Symmetry sectors of hard-core bosons on a triangle with a tail

The bonds ⟨ij⟩ are 1–2, 1–3, 2–3, 3–4. N bosons, at most one to a site, have H = Σ [V nᵢnⱼ + t(bᵢ†bⱼ + bⱼ†bᵢ)]. Enclose the lowest eigenvalue E₀, and find its symmetry, for
  (a) N = 2; t = 1; V = 2
  (b) N = 2; t = 1; V = −1
  (c) N = 2; t = 3; V = −1
  (d) N = 2; t = 1 on 1–2 and 3 elsewhere; V = −4 on 1–2 and 1 elsewhere

Bounds are rounded outwards (lower ones down, upper ones up), and the distance from E₀ to the levels of any other sector is rounded down.

(a) Split the 6 states by their sign under the site swap (1 2). In a sector, the amplitudes of a few configurations fix the rest, and each row below gives Hψ at one of them.

Sector (+), on 1100, 1010, 1001, 0011: [[2, 2, 0, 0], [1, 3, 1, 0], [0, 1, 1, 1], [0, 0, 2, 2]]. Each diagonal entry, less the sizes of the rest of its row, gives the start of a Gershgorin disc: 0, 1, −1, 0. So no level is below −1.

Sector (−), on 1010, 1001: [[1, 1], [1, −1]]. Its characteristic polynomial is x² − 2. The lowest root is −√2 ≈ −1.4142.

So E₀ = −√2 ≈ −1.4142, in sector (−). Every level of the other sector is at least 0.41 higher. A bound from the fully symmetric sector alone would have been false.

(b) Split the 6 states by their sign under the site swap (1 2).

Sector (+), on 1100, 1010, 1001, 0011: [[−1, 2, 0, 0], [1, 0, 1, 0], [0, 1, 1, 1], [0, 0, 2, −1]]. Its polynomial is x⁴ + x³ − 6x² − 5x + 5 = (x² − 5)(x² + x − 1). The factor x² − 5 first vanishes at −√5 ≈ −2.24 and x² + x − 1 first vanishes at −1/2 − √5/2 ≈ −1.62. The lowest root is −√5 ≈ −2.2361.

Sector (−), on 1010, 1001: [[−2, 1], [1, −1]]. Its polynomial is x² + 3x + 1. The lowest root is −3/2 − √5/2 ≈ −2.6180.

So E₀ = −3/2 − √5/2 ≈ −2.6180, in sector (−). Every level of the other sector is at least 0.38 higher. A bound from the fully symmetric sector alone would have been false.

(c) Split the 6 states by their sign under the site swap (1 2).

Sector (+), on 1100, 1010, 1001, 0011: [[−1, 6, 0, 0], [3, 2, 3, 0], [0, 3, 3, 3], [0, 0, 6, −1]]. Its polynomial is x⁴ − 3x³ − 48x² + 43x + 411. At x = −5.1 − u, it is u⁴ + 23.4u³ + 153.96u² + 232.094u + 17.6931, which has no zero for u ≥ 0, and at x = −5 it has the other sign, −4. So the lowest root lies between −5.1 and −5.

Sector (−), on 1010, 1001: [[−4, 3], [3, −3]]. Its polynomial is x² + 7x + 3. The lowest root is −7/2 − √37/2 ≈ −6.5414.

So E₀ = −7/2 − √37/2 ≈ −6.5414, in sector (−). Every level of the other sector is at least 1.44 higher. A bound from the fully symmetric sector alone would have been false.

(d) Split the 6 states by their sign under the site swap (1 2).

Sector (+), on 1100, 1010, 1001, 0011: [[−4, 6, 0, 0], [3, 2, 3, 0], [0, 3, 1, 3], [0, 0, 6, 1]]. Its polynomial is x⁴ − 56x² − 9x + 478. At x = −6.62 − u, it is u⁴ + 26.48u³ + 206.9464u² + 428.03…u + 3.99…, and at x = −6.61 it is about −0.27. So the lowest root lies between −6.62 and −6.61.

Sector (−), on 1010, 1001: [[0, 3], [3, −1]]. Gershgorin's discs start at −3, −4. So no level is below −4.

So −6.62 ≤ E₀ ≤ −6.61, in sector (+). Every level of the other sector is at least 2.61 higher.